Cutting acepentalene into fragments: lower bounds in the Hubbard model

The molecule is C₁₀H₆, with the SMILES C1=CC2=C3C1=CC=C3C=C2. Its 10 carbons, numbered in that order, have one π orbital each, and the 12 bonds are 1–2–…–10, 1–5, 3–10 and 4–8. The Hamiltonian is H = −t Σ hᵢⱼ + U Σ nᵢ↑nᵢ↓, where hᵢⱼ = Σσ (c†ᵢσ cⱼσ + h.c.) hops along a bond. Here t = 1 and U = 12, so energies are in units of t.

We bound E₀, the lowest energy of this finite lattice model with 10 π electrons, using interacting pieces of at most six atoms.

Bounds are rounded outwards (lower ones down, upper ones up). Gaps and percentages come from the printed numbers.

From above, the best determinant found, which breaks spin symmetry with |n↑ − n↓| up to 0.99, gives −1.661 and a Lanczos vector of spin 0 over 63,504 determinants gives E₀ ≤ −2.409, with a hopping energy of −4.71. For a lower bound, put xᵢ = nᵢ − 1 and qᵢ = xᵢ²/2. Since Σxᵢ = 0, the on-site terms equal 12Σqᵢ, and any multiple μΣxᵢ can be subtracted. If H is cut into pieces, E₀ is at least the sum of their lowest eigenvalues, each taken over all electron numbers N and spins S (Anderson's bound).

Start with the bonds. Each term is shared equally among those of the 12 pieces that contain it. Here μ = 0. Like pieces share a row.

piece | how many | N, S | energy ≥
−h₁₂ + 6(q₁ + q₂) | 3 | 2, 0 | −0.6056
−h₁₅ + 6q₁ + 4q₅ | 6 | 2, 0 | −0.7016
−h₃₄ + 4(q₃ + q₄) | 3 | 2, 0 | −0.8285

So E₀ ≥ −3×0.6056 − 6×0.7016 − 3×0.8285 = −8.5119. The pieces' ground states disagree: ⟨q₃⟩ is 0.055 in {2, 3} but 0.073 in {3, 4} (the symmetry-averaged trial state has 0.022). Moving a little of a term to the piece where it contributes the higher energy raises the sum.

The next table tunes the shares, then adds a free-electron piece that spans the whole graph (its minimum is −Σ|one-electron levels|), and then lets overlapping pieces trade terms Sᵢ·Sⱼ, xᵢxⱼ and longer hops that cancel in the sum. Each entry has its own tuned μ.

pieces | how many | atoms in each | equal | tuned | free piece | trades | gap/hopping energy | seconds
bonds | 12 | 2 | −8.512 | −8.419 | −8.146 | −8.146 | 122% | 0.3
stars (an atom and its neighbours) | 10 | 3–4 | −4.521 | −3.251 | −3.251 | −3.231 | 17% | 1.2
connected triples | 18 | 3 | −5.141 | −4.033 | −4.033 | −4.021 | 34% | 1.2
pentagons | 3 | 5 | −3.240 | −3.240 | −3.240 | −3.240 | 18% | 0.9
connected sets of four | 31 | 4 | −4.880 | −3.121 | −3.121 | −2.786 | 8.0% | 5.7
bonds with all their neighbours | 12 | 4–6 | −4.222 | −2.949 | −2.949 | −2.605 | 4.2% | 14

For the bonds with all their neighbours, the three steps remove 70%, 0% and 19% of the equal shares' gap. The connected sets of four end above the pentagons, although the latter have up to five atoms.

Here is a whole certificate on the bonds with all their neighbours, with the shares from the column “tuned” rounded. Here μ = 0. Copies are images under the symmetries of H. A piece's slack is its mean in the symmetry-averaged trial state less its bound.

piece | copies | N, S | energy ≥ | slack
−0.25h₁₂ − 0.45h₂₃ − 0.2(h₃₄ + h₃,₁₀) + 0.25q₁ + 6.05q₂ + 4.25q₃ + 0.45q₁₀ | 6 | 5, 1/2 | −0.269 | 0.049
−0.5h₁₂ − 0.2(h₁₅ + h₂₃) + 5.05(q₁ + q₂) + 0.1(q₃ + q₅) | 3 | 4, 0 | −0.245 | 0.035
−0.15(h₁₅ + h₃₄ + h₄₈ + h₅₆) − 0.3h₄₅ + 0.2(q₁ + q₆) + 0.1(q₃ + q₈) + 4q₄ + 3.1q₅ | 3 | 6, 0 | −0.209 | 0.056

So E₀ ≥ −6×0.269 − 3×0.245 − 3×0.209 = −2.976. The slacks of all copies add up to 0.567, which is this certificate's gap, and 52% of that lies in the piece on {1, 2, 3, 4, 10} and its images. The best entry in the table of all the cuts gives −2.605 ≤ E₀ ≤ −2.409.